Free energy of the Ising antiferromagnet on a two-dimensional net with coordination 2, 3 and 4

The infinite net has sites A, B, C and D in each cell (x,y). The bonds are A–B, A–C(−1,0), B–D, B–D(0,−1), C–D, C–D(0,−1) and their translates, where a bare letter means cell 0. Each site has a spin + or −, and δᵢⱼ is 1 for equal spins and 0 otherwise. The Boltzmann weight has a factor (2/5)^δᵢⱼ for each bond. Up to a shift of the energy's zero, that is H = −ΣJσᵢσⱼ with βJ = −0.458. Z sums these weights on a box of N sites with free boundaries. Bound p = lim (ln Z)/N, which is −βf per site.

Bounds are rounded outwards (lower ones down, upper ones up). Gaps and percentages come from the printed numbers.

Give the states +, − independent probabilities (2/11, 9/11) on A; (9/10, 1/10) on B and C; (1/18, 17/18) on D. By Gibbs–Bogoliubov, p is at least any state's entropy plus its mean log weight, here 0.33472 + 0.26717 ln(2/5), so p ≥ 0.0899.

Order the sites by y, then x, then letter, and write the weight as a product of one factor W per site, which depends on that site and on a few earlier ones, its shield. Summing over the last site turns its W into a number R(shield), and so on backwards, so each site multiplies Z by between min R and max R. Moving a positive factor from some sites in one W to their translates in another leaves p unchanged, and can make R more even. Each site is numbered 0, and its shield 1, 2, … is the first k of its list, but always includes those before the semicolon, with which it interacts.
A: C(−1,0); D(0,−1), D(−1,0), D(1,−1), D(2,−1), D(−2,0), D(3,−1), D(−3,0), D(4,−1), D(−4,0)
B: A, D(0,−1); D(−1,0), D(1,−1), D(2,−1), D(−2,0), D(3,−1), D(−3,0), D(4,−1), D(−4,0)
C: D(0,−1); B, D(1,−1), D(−1,0), D(2,−1), D(−2,0), D(3,−1), D(−3,0), D(4,−1), D(−4,0)
D: C, B; D(−1,0), D(1,−1), D(2,−1), D(−2,0), D(3,−1), D(−3,0), D(4,−1), D(−4,0)
Shield states are listed up to reversing all spins.

With nothing moved, only the sites that interact with site 0 matter.
A: W = (2/5)^δ₀₁, and R = 2/5 + 1 = 7/5 always.
B: W = (2/5)^(δ₀₁ + δ₀₂), so R(++) = 4/25 + 1 = 29/25, R(+−) = 2×2/5 = 4/5.
C: W = (2/5)^δ₀₁, and R = 2/5 + 1 = 7/5 always.
D: W = (2/5)^(δ₀₁ + δ₀₂), so R(++) = 4/25 + 1 = 29/25, R(+−) = 2×2/5 = 4/5.
Hence 7/5 × 4/5 × 7/5 × 4/5 ≤ e^(4p) ≤ 7/5 × 29/25 × 7/5 × 29/25, and 0.056 ≤ p ≤ 0.243.

At k = 2, move factors from 1,2 of B to 0,2 of A; 1,2 of C to 2,0 of B and 1,2 of D to 0,2 of C.
A: W = (2/5)^δ₀₁ · (20/13)^δ₀₂, so R(++) = 8/13 + 1 = 21/13, R(+−) = 2/5 + 20/13 = 126/65.
B: W = (2/5)^(δ₀₁ + δ₀₂) · (13/20)^δ₁₂ · (6/7)^δ₀₂, so R(++) = 0.0891 + 0.6500 = 0.7391, R(+−) = 0.4000 + 0.3429 = 0.7429.
C: W = (2/5)^δ₀₁ · (7/6)^δ₁₂ · (13/9)^δ₀₂, so R(++) = 91/135 + 7/6 = 497/270, R(+−) = 2/5 + 13/9 = 83/45.
D: W = (2/5)^(δ₀₁ + δ₀₂) · (9/13)^δ₁₂, so R(++) = 36/325 + 9/13 = 261/325, R(+−) = 2×2/5 = 4/5.
Hence, rounding outwards, 21/13 × 0.7391 × 497/270 × 4/5 ≤ e^(4p) ≤ 126/65 × 0.7429 × 83/45 × 261/325, and 0.141 ≤ p ≤ 0.190.

At k = 3, move factors from 1,2 of A to 0,3 of C; 1,2 of B to 0,2 of A; 1,2 of C to 2,0 of B; 1,3 of C to 3,0 of D; 2,3 of D to 0,3 of B and 1,2 of D to 0,2 of C.
A: W = (2/5)^δ₀₁ · (31/26)^δ₁₂ · (35/23)^δ₀₂, so R(+++) = R(++−) = 217/299 + 31/26 = 1147/598, R(+−+) = R(+−−) = 2/5 + 35/23 = 221/115.
B: W = (2/5)^(δ₀₁ + δ₀₂) · (23/35)^δ₁₂ · (35/41)^δ₀₂ · (36/37)^δ₀₃, so R(+++) = 0.08733 + 0.65714 ≈ 0.7445, R(++−) = 0.08976 + 0.63938 ≈ 0.7291, R(+−+) = 0.3892 + 0.3415 = 0.7307, R(+−−) = 0.4000 + 0.3322 = 0.7322.
C: W = (2/5)^δ₀₁ · (26/31)^δ₀₃ · (41/35)^δ₁₂ · (13/14)^δ₁₃ · (29/20)^δ₀₂, so R(+++) = 0.529 + 1.088 = 1.617, R(++−) = 0.6794 + 0.9825 ≈ 1.662, R(+−+) = 0.312 + 1.346 = 1.658, R(+−−) = 0.400 + 1.216 = 1.616.
D: W = (2/5)^(δ₀₁ + δ₀₂) · (14/13)^δ₀₃ · (37/36)^δ₂₃ · (20/29)^δ₁₂, so R(+++) = 0.1221 + 0.7088 = 0.8309, R(++−) = 0.11034 + 0.74271 ≈ 0.8531, R(+−+) = 0.4308 + 0.4000 = 0.8308, R(+−−) = 0.4111 + 0.4427 = 0.8538.
Hence, rounding outwards, 1147/598 × 0.7291 × 1.616 × 0.8307 ≤ e^(4p) ≤ 221/115 × 0.7445 × 1.662 × 0.8539, and 0.157 ≤ p ≤ 0.178.

At k = 4, move factors from 1,2 of A to 0,3 of C; 1,2 of B to 0,2 of A; 1,2 of C to 2,0 of B; 1,3 of C to 3,0 of D; 2,3 of D to 0,3 of B; 1,2 of D to 0,2 of C and 1,3 of D to 0,4 of C.
A: W = (2/5)^δ₀₁ · (37/31)^δ₁₂ · (38/25)^δ₀₂, so R(+−++) = R(+−+−) = R(+−−+) = R(+−−−) = 0.400 + 1.520 = 1.920, and otherwise R = 1.919.
B: W = (2/5)^(δ₀₁ + δ₀₂) · (25/38)^δ₁₂ · (29/34)^δ₀₂ · (35/36)^δ₀₃, so R(++++) = R(+++−) = 0.0873 + 0.6579 = 0.7452, R(++−+) = R(++−−) = 0.0898 + 0.6396 = 0.7294, R(+−++) = R(+−+−) = 0.3889 + 0.3412 = 0.7301, R(+−−+) = R(+−−−) = 0.4000 + 0.3317 = 0.7317.
C: W = (2/5)^δ₀₁ · (31/37)^δ₀₃ · (34/29)^δ₁₂ · (37/40)^δ₁₃ · (29/20)^δ₀₂ · (35/36)^δ₀₄, so R(++++) = 1.597, R(+++−) = 1.581, R(++−+) = 0.661 + 0.982 = 1.643, R(++−−) = 1.635, R(+−++) = 1.643, R(+−+−) = 1.614, R(+−−+) = 1.604, R(+−−−) = 0.400 + 1.181 = 1.581.
D: W = (2/5)^(δ₀₁ + δ₀₂) · (40/37)^δ₀₃ · (36/35)^(δ₁₃ + δ₂₃) · (20/29)^δ₁₂, so R(++++) = R(+++−) = 0.1262 + 0.7296 = 0.8558, R(++−+) = R(++−−) = 0.1103 + 0.7456 = 0.8559, and otherwise R = 0.8562.
Hence, rounding outwards, 1.919 × 0.7294 × 1.581 × 0.8558 ≤ e^(4p) ≤ 1.920 × 0.7452 × 1.644 × 0.8563, and 0.159 ≤ p ≤ 0.176.

Next, arbitrary moved factors are optimized for each side separately, the lower one by a local search. The upper bound is then the Markov entropy decomposition, which replaces the entropy per site by that of a site given its shield. Gaps are relative to Δ = p − 0.0059, the gain over uniformly random states, which is 0.161 at the midpoint of the best bounds.
k | shield states | p ≥ | p ≤ | gap/Δ | time
1 | 6 | 0.124 | 0.243 | 74% | 0.1 s
2 | 8 | 0.150 | 0.189 | 24% | 0.1 s
3 | 16 | 0.159 | 0.175 | 9.9% | 0.2 s
4 | 32 | 0.1659 | 0.1680 | 1.3% | 0.3 s
6 | 128 | 0.16688 | 0.16710 | 0.14% | 0.5 s
8 | 512 | 0.166978 | 0.167007 | 0.018% | 3 s
10 | 2,048 | 0.1669907 | 0.1669948 | 0.0025% | 8 s

The Bethe approximation, 0.1581, lies 5.5% of Δ below the best lower bound. At k = 8, the upper bound is 0.243 with nothing moved, no better with one-site factors, 0.167107 with pairs, no better with triples and 0.167007 with four-site factors, as with all factors.

The local distribution that attains the k = 10 upper bound has, uncertified, ⟨δᵢⱼ⟩ = 0.262, against 0.178 in the product state. With the weight (2/5)^(δᵢⱼ) changed to w^(δᵢⱼ), the bounds on p are these.
w | product state ≥ | k = 8 ≥ | k = 8 ≤
1/6 | 0.009 | 0.01201 | 0.01225
1/4 | 0.025 | 0.0339 | 0.0390
1/3 | 0.053 | 0.10232 | 0.10281
2/5 | 0.089 | 0.166978 | 0.167007
1/2 | 0.178 | 0.26474956 | 0.26474990
3/5 | 0.310 | 0.35941137 | 0.35941138
3/4 | 0.477 | 0.49295424 | 0.49295425